Raising a lower bound a few operators at a time: 4 electrons in 3 orbitals of formaldonitrone with its C–N bond stretched to 1.45 Å

Formaldonitrone (CH₃NO, SMILES C=[NH+][O-]), with its C–N bond stretched from 1.29 to 1.45 Å. We keep 4 electrons in 3 localized RHF/cc-pVDZ orbitals, and freeze the other 20. Filled in the mean field: 1 = σ(C–N), 2 = π(C–N). Empty: 3 = σ*(C–N).

Let a_p and b_p remove an up and a down electron from orbital p, and E_pq = a_p†a_q + b_p†b_q. Then H = Σ h_pq E_pq + ½ Σ (pq|rs) (E_pq E_rs − δ_qr E_ps) is defined by these rounded integrals, with h_pq = h_qp and (pq|rs) = (qp|rs) = (rs|pq). Any others are set to zero. That can drop small repulsion integrals, apart from their mean field, which we add to h. With that and the rounding, this H is only a model of the active space. Energies are in millihartree.
h11 = −2731, h22 = −1951, h33 = −1617, h13 = 137
(11|11) = 779, (11|22) = 533, (11|33) = 676, (22|22) = 473, (22|33) = 505, (33|33) = 659
(12|12) = 60, (13|13) = 164, (23|23) = 28
(11|13) = −75, (22|13) = −32, (33|13) = −17
(12|23) = −2

E₀ is the lowest energy of this finite-basis H for N↑ = 2 up and N↓ = 2 down electrons. Write u_p = a_p†a_p and d_p = b_p†b_p for the occupations. ⟨H⟩ is linear in the moments, the expectation values of normal-ordered products, which make up the reduced density matrices (RDMs). As H is real, we can take the state to be real, so that a product and its adjoint have the same moment. We also average every state over exchanging up and down, so that ⟨d1⟩ = ⟨u1⟩ and so on. Minimizing ⟨H⟩ over all values of the moments that meet a chosen set of necessary conditions is a semidefinite program, and gives a lower bound (the variational 2-RDM method, or bootstrap).

The N-representability conditions that we impose are:
- Sum rules: ⟨(N↑ − 2)X⟩ = ⟨(N↓ − 2)X⟩ = 0, where X is 1, a_p†a_q or b_p†b_q.
- Products of occupations have the moments of some probability distribution over determinants. Any other moment has the box bounds ±0.5.
- The square O†O has ⟨O†O⟩ ≥ 0 for every real combination O of the operators in a chosen basis, so that their moment matrix ⟨A†B⟩ is positive semidefinite. It has a block for each way of changing N↑ and N↓, up to exchanging them: a†a (with b†b and 1), a†b, aa, ba, a†a†, a†b†, a and a†. Complete blocks give the P (pair), Q (hole pair) and G (particle–hole) conditions. With only two holes, Q alone would already be exact.

This H is small enough to diagonalize, so we do that first. To make a trial state, we take the main kets of the exact lowest state, and optimize and round their amplitudes. This trial state, which we don't normalize, gives an upper bound. In its kets, pq creates the singlet pair a_p†b_q† + a_q†b_p†, and pp creates a_p†b_p†.
ψ = 500|11 22⟩ − 39|22 33⟩ − 9|11 33⟩ + 2|13 22⟩
Its energy is U ≈ −6113.445, and its correlation energy, counted from its first ket, is 13.4. The orbitals hold 1.99, 2.00 and 0.01 electrons. By the gap we mean U minus the lower bound, and by a gain or loss a rise or fall of the lower bound. We also solve with complete blocks beforehand, and use that bound and E₀ to judge our progress and decide when to stop.

We start with an empty basis. The bound is then −6771.

At each step we look for single operators or small groups that would rule out the current minimizer, and shortlist them, mainly by cheap estimates that use ψ. We try each candidate by solving again, and keep the one that raises the bound most per operator. Those that we show or work through are picked afterwards: the winner, and a sample that favours large gains and violations. Choices are made before rounding, and ties or very near ties are broken arbitrarily. Gains, losses and computed bounds follow from the rounded gaps, so a very small gain or loss shows as zero. Moments, matrix entries, weights and other diagnostics are each rounded from unrounded values, so they can disagree in the last digits, or show as zero when small. Numbers are computed in floating point unless they are called proved. Proved bounds are rounded outwards, and the windows between them come from the printed numbers, as do percentages. By the minimizer we mean the optimal moments, taken near their analytic centre if they aren't unique.

The dual solution is a certificate: it writes ⟨H⟩ as the bound plus nonnegative terms, such as weighted squares. A term's slack is its value in ψ, so the slacks add up to the gap and show where the bound, or ψ, falls short. In a tight certificate, an operator's square can therefore have a large weight only if the operator nearly annihilates ψ. A certificate's split into squares isn't unique, so squares that we quote in different places can come from different splits. In tables, O combines the new operators, and perhaps some already in the basis, so that its square has a negative average at the minimizer.

Step 1. The gap is 658. We try 22 candidates, and show 7.
Terms with most slack, taking at most one from each block: 328(0.5 + ⟨a1†b3†b1a3⟩) has 164; 328(0.5 + ⟨a1†b1†b3a3⟩) has 139.
The off-diagonal moments that lower the minimizer's energy most, relative to ψ, are ⟨a1†b3†b1a3⟩ = −0.5 (0.00 in ψ; coefficient 328 in ⟨H⟩, counting every term with this moment), ⟨d1a1†a3⟩ = 0.5 (0.00 in ψ; coefficient −300 in ⟨H⟩) and ⟨a1†a3⟩ = −0.25 (0.00 in ψ; coefficient 548 in ⟨H⟩).
add | O | ⟨O†O⟩ | in ψ | gain
a1†a2, a2†a1, b1†b2 | b1†b2 + 0.7 a1†a2 + 0.7 a2†a1 | −1.4 | 0.01 | 120
a1†b1, a1†b3, a3†b3 | a1†b1 + a1†b3 − 0.9 a3†b3 | −3.3 | <0.01 | 323
a1†b3, a3†b1 | a1†b3 − 0.4 a3†b1 | −0.24 | 0.10 | 151
b3a1, b1a3 | b3a1 + b1a3 | −1.0 | <0.01 | 164
a1†b1†, a1†b3†, a2†b2† | a1†b1† − a1†b3† + 0.9 a2†b2† | −3.3 | 0.01 | 193
a1†b1†, a1†b3†, a3†b1† | a1†b1† − 0.9 a1†b3† − 0.9 a3†b1† | −3.5 | <0.01 | 293
a1†b3†, a3†b1† | a1†b3† + a3†b1† | −1.0 | <0.01 | 164
We keep a1†b1, a1†b3 and a3†b3. Since a1†b3 puts an electron into the nearly full σ(C–N), it nearly annihilates ψ, and its square averages to only 0.0060 there. The new certificate has a1†b3 in the square of a1†b3 + 0.11 a1†b1 − 0.04 a3†b3, with weight 749, and its cross terms with a1†b3 supply −172 of the coefficient −300 of ⟨d1a1†a3⟩ in ⟨H⟩.

Step 2. The gap is 335. We try 22 candidates, and show 9.
Terms with most slack: 328(0.5 + ⟨a1†b1†b3a3⟩) has 139; 120(0.5 + ⟨a1†b1†b2a2⟩) has 60; 120(0.5 + ⟨a1†b2†b1a2⟩) has 60.
Off the diagonal, the energy is lowered most by ⟨a1†b1†b3a3⟩ = −0.5 (−0.08 in ψ; coefficient 328 in ⟨H⟩), ⟨a1†b1†b2a2⟩ = −0.5 (0.00 in ψ; coefficient 120 in ⟨H⟩), ⟨a1†b2†b1a2⟩ = −0.5 (0.00 in ψ; coefficient 120 in ⟨H⟩) and ⟨a2†b3†b2a3⟩ = −0.5 (0.00 in ψ; coefficient 56 in ⟨H⟩).
The minimizer has ⟨a1†b2†b3a2⟩ = 0.5 (0.00 in ψ; coefficient −8 in ⟨H⟩), ⟨u1⟩ = 1, ⟨u2⟩ = 1, ⟨u3⟩ = 0, ⟨u1d2⟩ = 1 and ⟨u2d3⟩ = 0. For O = a1†b2† − a2†b3†,
⟨O†O⟩ = [1 − ⟨u1⟩ − ⟨u2⟩ + ⟨u1d2⟩] + [1 − ⟨u2⟩ − ⟨u3⟩ + ⟨u2d3⟩] − 2⟨a1†b2†b3a2⟩ = 0.00 + 0.00 − 1.00 = −1.00, against 0 in ψ.
Adding a1†b2† and a2†b3† would constrain ⟨a1†b2†b3a2⟩, whose box-bound term has slack 4. They gain 4. The new minimizer satisfies this square mainly by moving ⟨a1†b2†b3a2⟩ from 0.5 to 0.
Other candidates:
add | O | ⟨O†O⟩ | in ψ | gain
a1†a2, a2†a1, b1†b2 | b1†b2 + 0.7 a1†a2 + 0.7 a2†a1 | −1.4 | 0.01 | 120
a1†a2, b2†b1 | a1†a2 + b2†b1 | −1.0 | 0.01 | 60
a1†a3, b3†b1 | a1†a3 + 0.4 b3†b1 | −0.24 | 0.10 | 148
a3†a1, b1†b3 | b1†b3 + 0.4 a3†a1 | −0.24 | 0.10 | 148
a2†b2 | a1†b1 − a2†b2 | −1.0 | <0.01 | 92
a3†b1 | a1†b3 − 0.4 a3†b1 | −0.24 | 0.10 | 151
b1a1, b3a3 | b3a3 + 0.4 b1a1 | −0.24 | 0.10 | 142
a1†b1†, a2†b2†, a3†b3† | a1†b1† + a2†b2† + 0.6 a3†b3† | −1.8 | 0.25 | 239
We keep a3†b1, which moves an electron from σ(C–N) to σ*(C–N) and flips its spin. To see why a1†b3 and a3†b1 go together, note that a1†b3|22 33⟩ = −a3†b1|11 22⟩. These kets have amplitudes −39 and 500 in ψ, so they cancel in a1†b3 − 0.078 a3†b1. Its square averages to 0 in ψ, against 0.0060 for a1†b3 alone. The new certificate has a3†b1 in the square of a1†b3 − 0.08 a3†b1 + …, with weight 2067, and its cross terms with a3†b1 supply all of the coefficient 328 of ⟨a1†b1†b3a3⟩ in ⟨H⟩.

Step 3. The gap is 183.6. We try 22 candidates, and show 9.
Terms with most slack: 120(0.5 + ⟨a1†b1†b2a2⟩) has 60; 120(0.5 + ⟨a1†b2†b1a2⟩) has 60.
Off the diagonal, the energy is lowered most by ⟨a1†b1†b2a2⟩ = −0.5 (0.00 in ψ; coefficient 120 in ⟨H⟩), ⟨a1†b2†b1a2⟩ = −0.5 (0.00 in ψ; coefficient 120 in ⟨H⟩) and ⟨a2†b3†b2a3⟩ = −0.5 (0.00 in ψ; coefficient 56 in ⟨H⟩).
The minimizer has ⟨a1†b2†b3a2⟩ = 0.5 (0.00 in ψ; coefficient −8 in ⟨H⟩), ⟨u1⟩ = 0.99, ⟨u2⟩ = 1, ⟨u3⟩ = 0.01, ⟨u1d2⟩ = 0.99 and ⟨u2d3⟩ = 0.01. For O = a1†b2† − a2†b3†,
⟨O†O⟩ = [1 − ⟨u1⟩ − ⟨u2⟩ + ⟨u1d2⟩] + [1 − ⟨u2⟩ − ⟨u3⟩ + ⟨u2d3⟩] − 2⟨a1†b2†b3a2⟩ = 0.00 + 0.00 − 1.00 = −1.00, against 0 in ψ.
Adding a1†b2† and a2†b3† would constrain ⟨a1†b2†b3a2⟩, whose box-bound term has slack 4. They gain 4.0. The new minimizer satisfies this square mainly by moving ⟨a1†b2†b3a2⟩ from 0.5 to 0.
Other candidates:
add | O | ⟨O†O⟩ | in ψ | gain
a2†a1, a2†a3, b2†b3 | b2†b3 − 0.7 a2†a1 + 0.7 a2†a3 | −1.4 | <0.01 | 32.0
a2†a1, b2†b1 | a2†a1 + b2†b1 | −1.0 | <0.01 | 60.0
a2†a1, b2†b1, b2†b3 | a2†a1 + 0.7 b2†b1 − 0.7 b2†b3 | −1.4 | <0.01 | 64.0
a2†b2 | a1†b1 − a2†b2 | −1.0 | <0.01 | 92.0
b3a2, b2a3 | b3a2 + b2a3 | −1.0 | 0.01 | 27.7
a1†b2†, a2†b1† | a1†b2† + a2†b1† | −1.0 | 0 | 60.0
a2†b1†, a2†b3†, a3†b2† | a3†b2† − 0.7 a2†b1† + 0.7 a2†b3† | −1.4 | 0 | 32.0
a2†b3†, a3†b2† | a2†b3† + a3†b2† | −1.0 | 0 | 28.0
We keep a2†b2, which flips the spin in π(C–N).

Step 4. The gap is 91.6. We try 22 candidates, and show 6.
Off the diagonal, the energy is lowered most by ⟨a1†b1†b2a2⟩ = −0.5 (0.00 in ψ; coefficient 120 in ⟨H⟩), ⟨a2†b2†b3a3⟩ = −0.5 (−0.02 in ψ; coefficient 56 in ⟨H⟩) and ⟨a1†b3†b2a2⟩ = 0.5 (0.00 in ψ; coefficient −8 in ⟨H⟩).
The minimizer has ⟨a1†b1†b2a2⟩ = −0.5 (0.00 in ψ; coefficient 120 in ⟨H⟩), ⟨u1⟩ = 0.99, ⟨u2⟩ = 1, ⟨u1d1⟩ = 0.99 and ⟨u2d2⟩ = 1. For O = a1†b1† + a2†b2†,
⟨O†O⟩ = [1 − 2⟨u1⟩ + ⟨u1d1⟩] + [1 − 2⟨u2⟩ + ⟨u2d2⟩] + 2⟨a1†b1†b2a2⟩ = 0.01 + 0.00 − 1.00 = −0.99, against 0.01 in ψ.
Adding a1†b1† and a2†b2† would constrain ⟨a1†b1†b2a2⟩, whose box-bound term has slack 60. They gain 60.0.
Other candidates:
add | O | ⟨O†O⟩ | in ψ | gain
a1†a2, b2†b1 | a1†a2 + b2†b1 | −1.0 | 0.01 | 60.0
a1†b2, a2†b1, a2†b3 | a1†b2 − 0.7 a2†b1 + 0.7 a2†b3 | −1.4 | 0.01 | 64.0
a1†b2, a2†b3 | a1†b2 + a2†b3 | −1.0 | 0.01 | 4.0
b2a2, b3a3 | b3a3 + 0.4 b2a2 | −0.23 | 0.15 | 23.2
a1†b3†, a2†b2† | a1†b3† − a2†b2† | −1.0 | <0.01 | 4.0
We keep a1†b1† and a2†b2†. Since a1†b1† puts an electron into the nearly full σ(C–N), it nearly annihilates ψ, and its square averages to only 0.0060 there. The new certificate has a1†b1† in the square of a2†b2† + 0.05 a1†b1†, with weight 1231, and its cross terms with a1†b1† supply all of the coefficient 120 of ⟨a1†b1†b2a2⟩ in ⟨H⟩.

Step 5. The gap is 31.6. We try 22 candidates, and show 8.
(a) The minimizer has ⟨a2†b2†b3a3⟩ = −0.5 (−0.02 in ψ; coefficient 56 in ⟨H⟩), ⟨u2⟩ = 1, ⟨u3⟩ = 0.01, ⟨u2d2⟩ = 1 and ⟨u3d3⟩ = 0.01. For O = a2†b2† + 0.4 a3†b3†,
⟨O†O⟩ = [1 − 2⟨u2⟩ + ⟨u2d2⟩] + 0.16[1 − 2⟨u3⟩ + ⟨u3d3⟩] + 0.8⟨a2†b2†b3a3⟩ = 0.00 + 0.16 − 0.40 = −0.24, against 0.14 in ψ.
Adding a3†b3† would constrain ⟨a2†b2†b3a3⟩, whose box-bound term has slack 27.0. It gains 27.6.
(b) The minimizer has ⟨a1†b3†b2a2⟩ = 0.5 (0.00 in ψ; coefficient −8 in ⟨H⟩), ⟨u1u2⟩ = 0.99, ⟨u2u3⟩ = 0.01 and ⟨u2a1†a3⟩ = 0.00. For O = a2†a3 − 0.8 b1†b2 + 0.3 b3†b2,
⟨O†O⟩ = [⟨u3⟩ − ⟨u2u3⟩] + 0.64[⟨u2⟩ − ⟨u1u2⟩] + 0.09[⟨u2⟩ − ⟨u2u3⟩] − 1.6⟨a1†b3†b2a2⟩ + 0.6⟨a2†b2†b3a3⟩ + 0.48⟨u2a1†a3⟩ = 0.00 + 0.01 + 0.09 − 0.80 − 0.30 + 0.00 = −1.00, against 0.08 in ψ.
Adding a2†a3, b1†b2 and b3†b2 would constrain ⟨a2†b2†b3a3⟩ and ⟨a1†b3†b2a2⟩, whose box-bound terms have slack 27.0 + 4.0 = 31.0. They gain 30.9.
(c) The minimizer has ⟨u1⟩ = 0.99 and ⟨u1d3⟩ = 0.00. For O = a1†b3† − a2†b2†,
⟨O†O⟩ = [1 − ⟨u1⟩ − ⟨u3⟩ + ⟨u1d3⟩] + [1 − 2⟨u2⟩ + ⟨u2d2⟩] − 2⟨a1†b3†b2a2⟩ = 0.00 + 0.00 − 1.00 = −1.00, against less than 0.01 in ψ.
Adding a1†b3† would constrain ⟨a1†b3†b2a2⟩, whose box-bound term has slack 4.0. It gains 4.0.
Gains from other candidates: a1†a2, a3†a2 and b2†b3 → 30.9; a3†a2 and b2†b3 → 26.9; a1†b2, a2†b3 and a3†b2 → 31.1; b2a2 and b3a3 → 23.2; a3†b1† → 4.0.
We keep a3†b3†, which puts a pair into σ*(C–N). Note that a1†b1†|22 33⟩ = a3†b3†|11 22⟩. These kets have amplitudes −39 and 500 in ψ, so they cancel in a1†b1† + 0.078 a3†b3†. Its square averages to 0 in ψ, against 0.0060 for a1†b1† alone. The new certificate has a3†b3† in the square of a1†b1† + 0.23 a2†b2† + 0.08 a3†b3†, with weight 1474, and its cross terms with a3†b3† supply all of the coefficient 56 of ⟨a2†b2†b3a3⟩ in ⟨H⟩.

Step 6. The gap is 4.00. We try 11 candidates, and show 8.
Off the diagonal, the energy is lowered most by ⟨a1†b3†b2a2⟩ = 0.5 (0.00 in ψ; coefficient −8 in ⟨H⟩) and ⟨a1†b1†b3a3⟩ = −0.0783 (−0.0775 in ψ; coefficient 328 in ⟨H⟩).
The minimizer has ⟨a1†b3†b2a2⟩ = 0.5 (0.00 in ψ; coefficient −8 in ⟨H⟩), ⟨u1⟩ = 0.99, ⟨u2⟩ = 1.00, ⟨u3⟩ = 0.01, ⟨u1d3⟩ = 0.00 and ⟨u2d2⟩ = 1.00. For O = a1†b3† − a2†b2†,
⟨O†O⟩ = [1 − ⟨u1⟩ − ⟨u3⟩ + ⟨u1d3⟩] + [1 − 2⟨u2⟩ + ⟨u2d2⟩] − 2⟨a1†b3†b2a2⟩ = 0.00 + 0.00 − 1.00 = −1.00, against less than 0.01 in ψ.
Adding a1†b3† would constrain ⟨a1†b3†b2a2⟩, whose box-bound term has slack 4.00. It gains 4.00.
Other candidates:
add | O | ⟨O†O⟩ | in ψ | gain
a1†a2, b2†b3 | a1†a2 − b2†b3 | −1.0 | 0.01 | 3.99
a2†a3, b1†b2 | a2†a3 − b1†b2 | −1.0 | 0.01 | 3.99
a1†b2, a2†b3 | a1†b2 + a2†b3 | −1.0 | 0.01 | 3.99
a2†b1, a3†b2 | a2†b1 + 0.4 a3†b2 | −0.24 | 0.16 | 3.83
b3a1, b2a2 | b3a1 − 0.4 b2a2 | −0.24 | 0.16 | 3.83
b2a2, b1a3 | b1a3 − 0.4 b2a2 | −0.24 | 0.16 | 3.83
a3†b1† | a2†b2† − a3†b1† | −1.0 | <0.01 | 4.00
We keep a1†b3†, which puts a pair into σ(C–N) and σ*(C–N).

With 9 operators added, the bound is −6113.447 and the gap is 0.002. We stop here, because little is left to gain in this way.

Completing every block, which gives all of P, Q and G, would leave a gap of 0.002. Adding the T1 and T2 conditions as well, ⟨O†O + OO†⟩ ≥ 0 for every cubic O, would leave 0.002.

To see which of the first 5 choices still matter, we take each out of the final basis in turn:
operators | gain when added | loss if removed now
a1†b1, a1†b3, a3†b3 | 323 | 282.0
a3†b1 | 151 | 0.001
a2†b2 | 92.0 | 92.0
a1†b1†, a2†b2† | 60.0 | 91.6
a3†b3† | 27.6 | 27.58

For a proof in whole numbers, we take the conditions that we chose, and leave out operators or split blocks wherever that loses little. We then search for whole numbers near their sum-of-squares certificate for 20⟨H⟩, by lattice reduction and simulated annealing. Each Gram matrix Z below is given by its lower triangle. It is positive semidefinite, since in Gaussian elimination every pivot is positive, and so Σ Z_AB ⟨A†B⟩ ≥ 0.

a1†b1: 13218
a1†b3: 499 12915
a3†b3: −3280 −623 6961
a2†b2: −1200 80 −560 6892
a3†b1: 23 −1007 0 0 79
Pivots: 13218, 12896, 6128, 6663, 0.004

a1†b1†: 28554
a2†b2†: 1200 24629
a1†b3†: −1198 −80 18835
a3†b3†: 2273 560 −23 190
Pivots: 28554, 24579, 18785, 0.0005

Sum rules: (N↑ − 2)(−2400 a1†a3 − 2560 b1†b3)
Subtract the averages of all these from 20⟨H⟩. For example, these coefficients of 20⟨H⟩ split as follows:
⟨a1†a3⟩: 10960 = 998 (a†b) + 2442 (a†b†) + 7520 (sum rules)
⟨d1a1†a3⟩: −6000 = −1044 (a†b) − 2396 (a†b†) − 2560 (sum rules)
⟨d2a1†a3⟩: −2560 = −2560 (sum rules)
⟨a1†b1†b3a3⟩: 6560 = 2014 (a†b) + 4546 (a†b†)
⟨a2†b2†b3a3⟩: 1120 = 1120 (a†b†)
The part of the remainder that has only occupations is −72208 − 46594⟨u1⟩ − 35674⟨u2⟩ − 65341⟨u3⟩ + 18920⟨u1u2⟩ + 20480⟨u1u3⟩ + 244⟨u1d1⟩ + 21320⟨u1d2⟩ + 21199⟨u1d3⟩ + 19080⟨u2u3⟩ − 8277⟨u2d2⟩ + 20200⟨u2d3⟩ + 19951⟨u3d3⟩.
Its values on determinants, each averaged with its image under the exchange of up and down, are −122269 on u1u2d1d2, −122269 on u1u3d1d3, −122269 on u2u3d2d3, −121767 on u1u2d2d3, −118006 on u1u2d1d3 and −107592.5 on u1u3d2d3.
Every other moment cancels.
So E₀ ≥ −122269/20. The computed bound was −6113.447, so this shorter proof gives up 0.003.

With the trial state, we have proved −6113.450 ≤ E₀ ≤ −6113.445, a window of 0.005, or 0.037% of ψ's correlation energy. Our earlier diagonalization gave E₀ ≈ −6113.448, so the lower bound is off by 0.002 and the upper by 0.003.